Forces and potentials from energy bounds for ¹Σ⁺ and ³Σ⁺ in two electrons on charges 5/2 and 3/4 at R = 1.5 bohr

Two electrons move in the continuum around fixed point charges: X(1) and X(2) are a distance R apart, where R = 1.5. In atomic units Ĥ = h₁ + h₂ + 1/r₁₂, with h = −∇²/2 − (5/2)/r_X(1) − (3/4)/r_X(2). Energies omit the Coulomb energy among the centres, (15/8)/1.5 = 1.25. The point group is C∞v, of whose rotations about the z axis only multiples of 45° are used to sort the states. In each of the sectors ¹Σ⁺ (totally symmetric) and ³Σ⁺, the levels are E₀ ≤ E₁ ≤ …, with each multiplet counted once. What does an enclosure of E₀ prove about the exact state?

Bounds are rounded outwards (lower ones and ρ down, upper ones up), and the factor 2λ + 2c − s is rounded up. Relative widths come from the printed numbers.

Certified lower bounds on the levels of h include −3.632 (1σ), −1.478 (2σ), −1.052 (3σ) and −0.628 (4σ). Their sums bound the levels of Ĥ, as the repulsion is positive. Bazley's projection, 1/r₁₂ ≥ (Q r₁₂ Q)⁻¹ with Q spanned by the pairs of 43 orbitals, restores part of it:

sector | some low configurations without repulsion | Bazley's E₀ ≥ | Bazley's E₁ ≥
¹Σ⁺ | (1σ)² −7.264, 1σ 2σ −5.110, 1σ 3σ −4.684 | −5.933 | −4.445
³Σ⁺ | 1σ 2σ −5.110, 1σ 3σ −4.684, 1σ 4σ −4.260 | −4.535 | −4.209

A normalized ψ of K correlated Gaussians has λ = ⟨Ĥ⟩ and r = (Ĥ − λ)ψ. Even with half its kinetic energy, h is certified to stay above −6.9. So with T the electrons' kinetic energy and any s > 0, Ĥ + c ≥ (T + s)/2 for c = 13.8 + s/2. Given ρ ≤ E₁ and μ ≥ ⟨r|(Ĥ + c)⁻¹|r⟩, the weighted Temple inequality bounds λ − E₀ by ε = μ(ρ + c)/(ρ − λ). Where Bazley's bound on E₀ is closer, ε is the distance to that. The part χ of ψ orthogonal to the exact state lies above ρ and has ⟨χ|Ĥ − E₀|χ⟩ ≤ ε, so ‖χ‖² ≤ b = ε/(ρ − λ) and ⟨χ|T|χ⟩ ≤ τ = 2ε + (2λ + 2c − s)b. By hydrogen's inequality ⟨χ|1/r|χ⟩ ≤ ‖χ‖‖∇χ‖, its 1/r₁₂ is at most √(bτ), and its Σ1/r over both electrons twice that. For an operator A ≥ 0, √⟨A⟩ obeys the triangle inequality, so the exact mean lies between the two values (√⟨ψ|A|ψ⟩ ± √⟨χ|A|χ⟩)², once the larger is divided by 1 − b. Each step is rounded outwards, with μ covering the rounding of λ, and each ± has one more unit in its last digit for the rounding of the root before it.

¹Σ⁺ has ρ = −4.445, s = 5 and c = 16.3. Some smaller bases give:

K | λ | μ | ε | b | τ | √(T in ψ) ± √τ | exact T
16 | −5.8596 | 0.00353 | 0.0296 | 0.0210 | 0.393 | 2.199 ± 0.628 | [2.4, 8.2]
32 | −5.86114 | 0.000345 | 0.00289 | 0.00205 | 0.0384 | 2.199 ± 0.197 | [4.0, 5.8]
64 | −5.861274 | 2.86×10⁻⁵ | 0.000240 | 0.000170 | 0.00318 | 2.1986 ± 0.0565 | [4.58, 5.09]

At K = 128 (6.5 s), λ = −5.8612849 and μ = 2.07×10⁻⁶. Rounding up, ε = 0.0000174, b = 0.0000174/1.4162849 = 1.23×10⁻⁵, τ = 2·0.0000174 + 15.88·1.23×10⁻⁵ = 0.000231 and √(bτ) = 5.34×10⁻⁵.

A | mean in ψ | its root ± √(bound in χ) | exact mean | relative width
T | 4.83388 | 2.1986 ± 0.0153 | [4.76, 4.91] | 3.1%
1/r₁₂ | 1.251287 | 1.11861 ± 0.00732 | [1.234, 1.268] | 2.7%
Σ1/r_X(1) | 4.35656 | 2.0872 ± 0.0105 | [4.312, 4.401] | 2.0%
Σ1/r_X(2) | 1.40673 | 1.1861 ± 0.0105 | [1.382, 1.432] | 3.6%

³Σ⁺ has ρ = −4.209, s = 5 and c = 16.3. Some smaller bases give:

K | λ | μ | ε | b | τ | √(T in ψ) ± √τ | exact T
32 | −4.5284 | 0.00119 | 0.0066 | 0.0207 | 0.398 | 2.006 ± 0.632 | [1.8, 7.2]
64 | −4.52893 | 0.000116 | 0.00439 | 0.0138 | 0.265 | 2.006 ± 0.516 | [2.2, 6.5]
128 | −4.528981 | 1.18×10⁻⁵ | 0.000446 | 0.00140 | 0.0269 | 2.006 ± 0.166 | [3.3, 4.8]

At K = 256 (23 s), λ = −4.5289856 and μ = 2.18×10⁻⁶. Rounding up, ε = 0.0000824, b = 0.0000824/0.3199856 = 0.000258, τ = 2·0.0000824 + 18.55·0.000258 = 0.00496 and √(bτ) = 0.00114.

A | mean in ψ | its root ± √(bound in χ) | exact mean | relative width
T | 4.02210 | 2.0055 ± 0.0706 | [3.74, 4.32] | 14%
1/r₁₂ | 0.53865 | 0.7339 ± 0.0339 | [0.490, 0.590] | 19%
Σ1/r_X(1) | 3.12154 | 1.7668 ± 0.0479 | [2.95, 3.30] | 11%
Σ1/r_X(2) | 1.71450 | 1.3094 ± 0.0479 | [1.59, 1.85] | 15%

The total energy E is E₀ ∈ [λ − ε, λ] plus the centres' own 1.25. The virial theorem gives the force on a uniform stretch, −R dE/dR = E + ⟨T⟩:

state | E | E + ⟨T⟩ | dE/dR | the frame tends to
¹Σ⁺ | [−4.6114, −4.6112] | [0.1486, 0.2988] | [−0.20, −0.09] | expand
³Σ⁺ | [−3.2791, −3.2789] | [0.4609, 1.0411] | [−0.70, −0.30] | expand

The exact means are ordered as follows.
T: ³Σ⁺ < ¹Σ⁺
1/r₁₂: ³Σ⁺ < ¹Σ⁺
Σ1/r_X(1): ³Σ⁺ < ¹Σ⁺
Σ1/r_X(2): ¹Σ⁺ < ³Σ⁺